A quantum Hall bilayer at total filling 4/5 of bilayer graphene's N = 2 Landau level, with bare Coulomb repulsion

Spin-polarized electrons, half in each of two infinite planes, are confined to bilayer graphene's N = 2 Landau level, at total filling ν = 4/5, with no tunnelling. Lengths are in magnetic lengths ℓ, and energies in e²/ℓ. The pair potential is v(r) = 1/r, with transform v̂(k) = 2π/k. The level's form factor is F = 1 − (1/2)x + (1/16)x², with x = k². Between the layers it is v_o = v(√(r² + d²)), for separations d = 0.3, 0.8 and 3. We bound ε, the least interaction energy per particle less the uniform mean field, in this projected model.

Bounds are rounded outwards: lower ones and their terms down, and upper ones (the trial states' energies) up. Gaps and percentages come from the printed numbers.

A particle has on average aₘ ≥ 0 partners of relative angular momentum m in its own layer, and bₘ ≥ 0 in the other. The guiding centres Rⱼ have three nonnegative structure factors s = ⟨|Σⱼσⱼ exp(ik·Rⱼ)|²⟩/N, averaged over angles. In s₊, σ = 1 and the mean density's peak is removed; in s₋, σ = ±1 by layer; and in sₓ, σ flips the layer. With [f] = ∫s f exp(−x/2) dx, x = k² and Laguerre's Lₘ(x),

aₘ = 4/5 − 2(−1)ᵐ + ([Lₘ]₊ + [Lₘ]₋)/2, bₘ = 4/5 + ([Lₘ]₊ − [Lₘ]₋)/2, [Lₘ]ₓ = (−1)ᵐ(2 − bₘ).

The last relation holds because swapping a pair's labels is, by the statistics, swapping its positions. Likewise aₘ = 0 for even m. With U_± = F²(v̂ ± v̂_o)/(8π), ε = ε₀ + ([U₊]₊ + [U₋]₋)/2, where ε₀ = −½∫(U₊ + U₋) exp(−x/2) dx = −0.37453, rounded down. Since s ≥ 0, any W ≤ U has [W] ≤ [U], and any Y ≥ 0 has [Y] ≥ 0. A certificate is a W whose moment the constraints bound from below. Interval arithmetic proves each inequality for all x > 0.

d = 0.3.
W₊ = 0.02265L₀ + 0.01205L₁ + 0.0092L₂ + 0.00445L₄ + 0.0002L₅ = 0.04855 − 0.04925x + 0.0379x²/2 − 0.0198x³/6 + 0.00545x⁴/24 − 0.0002x⁵/120 ≤ U₊
W₋ = 0.02275L₀ + 0.01205L₁ + 0.0088L₂ + 0.00415L₄ + 0.0002L₅ = 0.04795 − 0.04725x + 0.0357x²/2 − 0.0186x³/6 + 0.00515x⁴/24 − 0.0002x⁵/120 ≤ U₋
Y = 0.0001L₀ ≥ 0

x | 0.5 | 1 | 2.4 | 2.6 | 3.7 | 4.4 | 7.4 | 9.7
U₊ | 0.3749 | 0.1377 | 0.0067 | 0.0038 | 6×10⁻⁶ | 0.00002 | 0.0692 | 0.4610
W₊ | 0.0283 | 0.0152 | 0.0013 | 0.0008 | −1×10⁻⁶ | −0.00002 | 0.0285 | 0.2092
U₋ | 0.0396 | 0.0205 | 0.0015 | 0.0009 | 2×10⁻⁶ | 6×10⁻⁶ | 0.0268 | 0.2010
W₋ | 0.0284 | 0.0157 | 0.0015 | 0.0009 | −0.0005 | −0.0008 | 0.0261 | 0.1964
Y | 0.0001 | 0.0001 | 0.0001 | 0.0001 | 0.0001 | 0.0001 | 0.0001 | 0.0001

So [W₊]₊ + [W₋]₋ − [Y]ₓ = 0.0948 − 0.0971ν + 0.0241a₁ + 0.0004b₂ + 0.0003b₄ + 0.0004a₅, and ε ≥ −0.37453 + 0.00856 = −0.36597.

d = 0.8.
W₊ = 0.03598L₀ + 0.01852L₁ + 0.013515L₂ + 0.0059L₄ + 0.000425L₅ = 0.07434 − 0.071275x + 0.053165x²/2 − 0.02785x³/6 + 0.008025x⁴/24 − 0.000425x⁵/120 ≤ U₊
W₋ = 0.03554L₀ + 0.01853L₁ + 0.013185L₂ + 0.00575L₄ + 0.000435L₅ = 0.07344 − 0.070075x + 0.052035x²/2 − 0.02735x³/6 + 0.007925x⁴/24 − 0.000435x⁵/120 ≤ U₋
Y = 0.00002L₀ − 0.00001L₁ + 0.00002L₂ + 0.00001L₄ − 0.00001L₅ = 0.00003 − 0.00002x − 0.00002x²/2 + 0.00006x³/6 − 0.00004x⁴/24 + 0.00001x⁵/120 ≥ 0

x | 0.5 | 1 | 2 | 2.6 | 3.1 | 4 | 5.5 | 7
U₊ | 0.3250 | 0.1146 | 0.0146 | 0.0030 | 0.0005 | 0 | 0.0024 | 0.0335
W₊ | 0.0448 | 0.0253 | 0.0062 | 0.0020 | 0.0004 | −0.0005 | 0.0023 | 0.0292
U₋ | 0.0895 | 0.0436 | 0.0075 | 0.0017 | 0.0003 | 0 | 0.0018 | 0.0263
W₋ | 0.0444 | 0.0252 | 0.0061 | 0.0017 | −0.0001 | −0.0015 | 0.0006 | 0.0262
Y | 0.00002 | 8×10⁻⁶ | 6×10⁻⁶ | 0.00002 | 0.00004 | 0.0001 | 0.0002 | 0.0002

So [W₊]₊ + [W₋]₋ − [Y]ₓ = 0.14378 − 0.14868ν + 0.00046b₀ + 0.03705a₁ + 0.00035b₂ + 0.00016b₄ + 0.00086a₅, and ε ≥ −0.3746 + 0.0124 = −0.3622.

d = 3.
W₊ = 0.040385L₀ + 0.020715L₁ + 0.01435L₂ + 0.00593L₄ + 0.00047L₅ = 0.08185 − 0.075485x + 0.05463x²/2 − 0.02842x³/6 + 0.00828x⁴/24 − 0.00047x⁵/120 ≤ U₊
W₋ = 0.040375L₀ + 0.020725L₁ + 0.01436L₂ + 0.00593L₄ + 0.00047L₅ = 0.08186 − 0.075515x + 0.05464x²/2 − 0.02842x³/6 + 0.00828x⁴/24 − 0.00047x⁵/120 ≤ U₋
Y = 0.00001L₀ − 0.00001L₁ + 0.00001L₂ = 0.00001 − 0.00001x + 0.00001x²/2 ≥ 0

x | 0.5 | 1 | 2 | 2.7 | 4 | 6.7 | 9.8 | 15
U₊ | 0.2321 | 0.0830 | 0.0112 | 0.0017 | 0 | 0.0201 | 0.3530 | 3.692
W₊ | 0.0504 | 0.0293 | 0.0076 | 0.0017 | −0.0019 | 0.0200 | 0.3355 | 3.601
U₋ | 0.1824 | 0.0752 | 0.0109 | 0.0017 | 0 | 0.0200 | 0.3530 | 3.692
W₋ | 0.0504 | 0.0293 | 0.0076 | 0.0017 | −0.0019 | 0.0200 | 0.3356 | 3.601
Y | 6×10⁻⁶ | 5×10⁻⁶ | 0.00001 | 0.00002 | 0.0001 | 0.0002 | 0.0004 | 0.0010

So [W₊]₊ + [W₋]₋ − [Y]ₓ = 0.15784 − 0.1637ν + 0.00002b₀ + 0.04144a₁ + 0.00094a₅, and ε ≥ −0.3746 + 0.0134 = −0.3612.

Upper bounds come from Hartree–Fock states. In a coherent one every electron is in the layers' even superposition, and in a staggered one each layer has its own shifted copy of the pattern.

State | d = 0.3 | d = 0.8 | d = 3
coherent uniform occupation | −0.2760 | −0.251 | −0.203
coherent stripes | −0.3176 (period 5.3) | −0.291 (period 5.4) | −0.236 (period 5.4)
coherent triangular Wigner crystal | −0.3272 (of holes) | −0.299 (of holes) | −0.242 (of holes)
coherent triangular crystal of 2-particle bubbles | −0.3096 (of holes) | −0.284 (of holes) | −0.232 (of holes)
coherent triangular crystal of 3-particle bubbles | −0.2909 (of holes) | −0.268 (of holes) | −0.220 (of holes)
staggered stripes | −0.3044 (period 5.9) | −0.300 (period 4.7) | −0.298 (period 4.4)
staggered triangular Wigner crystal | −0.3182 | −0.318 | −0.318
staggered square Wigner crystal | −0.3175 | −0.317 | −0.317
staggered square crystal of 2-particle bubbles | −0.3119 | −0.305 | −0.298

Optimized lower bounds follow, first from the pair constraints up to a given m, and last with one group of them left out.

Constraints | d = 0.3 | d = 0.8 | d = 3 | Time
s ≥ 0 alone | −0.3746 | −0.375 | −0.375 | –
m ≤ 1 | −0.3745 | −0.375 | −0.375 | 0.09 s
m ≤ 3 | −0.3725 | −0.371 | −0.371 | 0.2 s
m ≤ 5 | −0.3658 | −0.362 | −0.362 | 0.2 s
m ≤ 7 | −0.3654 | −0.362 | −0.361 | 0.2 s
m ≤ 11 | −0.3651 | −0.362 | −0.361 | 0.3 s
m ≤ 15 | −0.3651 | −0.362 | −0.360 | 0.5 s
m ≤ 19 | −0.3651 | −0.362 | −0.360 | 0.7 s
m ≤ 19 without the statistics' zeros | −0.3652 | −0.362 | −0.361 | –
m ≤ 18 without aₘ ≥ 0 | −0.3723 | −0.372 | −0.372 | –
m ≤ 19 without bₘ ≥ 0 | −0.3655 | −0.362 | −0.360 | –
m ≤ 19 without sₓ ≥ 0 | −0.3651 | −0.362 | −0.360 | –

With gaps relative to the best trial energy:
At d = 0.3, −0.3651 ≤ ε ≤ −0.3272 (12%).
At d = 0.8, −0.362 ≤ ε ≤ −0.318 (14%).
At d = 3, −0.360 ≤ ε ≤ −0.318 (13%).

The first amplitudes at the relaxations' optima are uncertified, and 0 means under 0.0005.

m | 0 | 1 | 2 | 3 | 4 | 5 | 6 | 7
pseudopotential Vₘ in a layer | 0.611 | 0.471 | 0.386 | 0.303 | 0.276 | 0.235 | 0.211 | 0.194
d = 0.3, Vₘ across | 0.547 | 0.435 | 0.360 | 0.298 | 0.265 | 0.233 | 0.210 | 0.194
d = 0.3, aₘ | 0 | 0 | 0 | 3.09 | 0 | 0.69 | 0 | 2.04
d = 0.3, bₘ | 0 | 2.45 | 0 | 1.25 | 0 | 2.23 | 0 | 0
d = 0.8, Vₘ across | 0.461 | 0.382 | 0.325 | 0.281 | 0.250 | 0.225 | 0.206 | 0.190
d = 0.8, aₘ | 0 | 0 | 0 | 2.82 | 0 | 0.96 | 0 | 4.19
d = 0.8, bₘ | 0 | 2.21 | 0.73 | 1.20 | 0 | 0.68 | 0 | 0
d = 3, Vₘ across | 0.257 | 0.236 | 0.218 | 0.203 | 0.190 | 0.179 | 0.169 | 0.161
d = 3, aₘ | 0 | 0 | 0 | 2.82 | 0 | 0.92 | 0 | 4.26
d = 3, bₘ | 0 | 2.02 | 1.28 | 0.99 | 0 | 0 | 0 | 0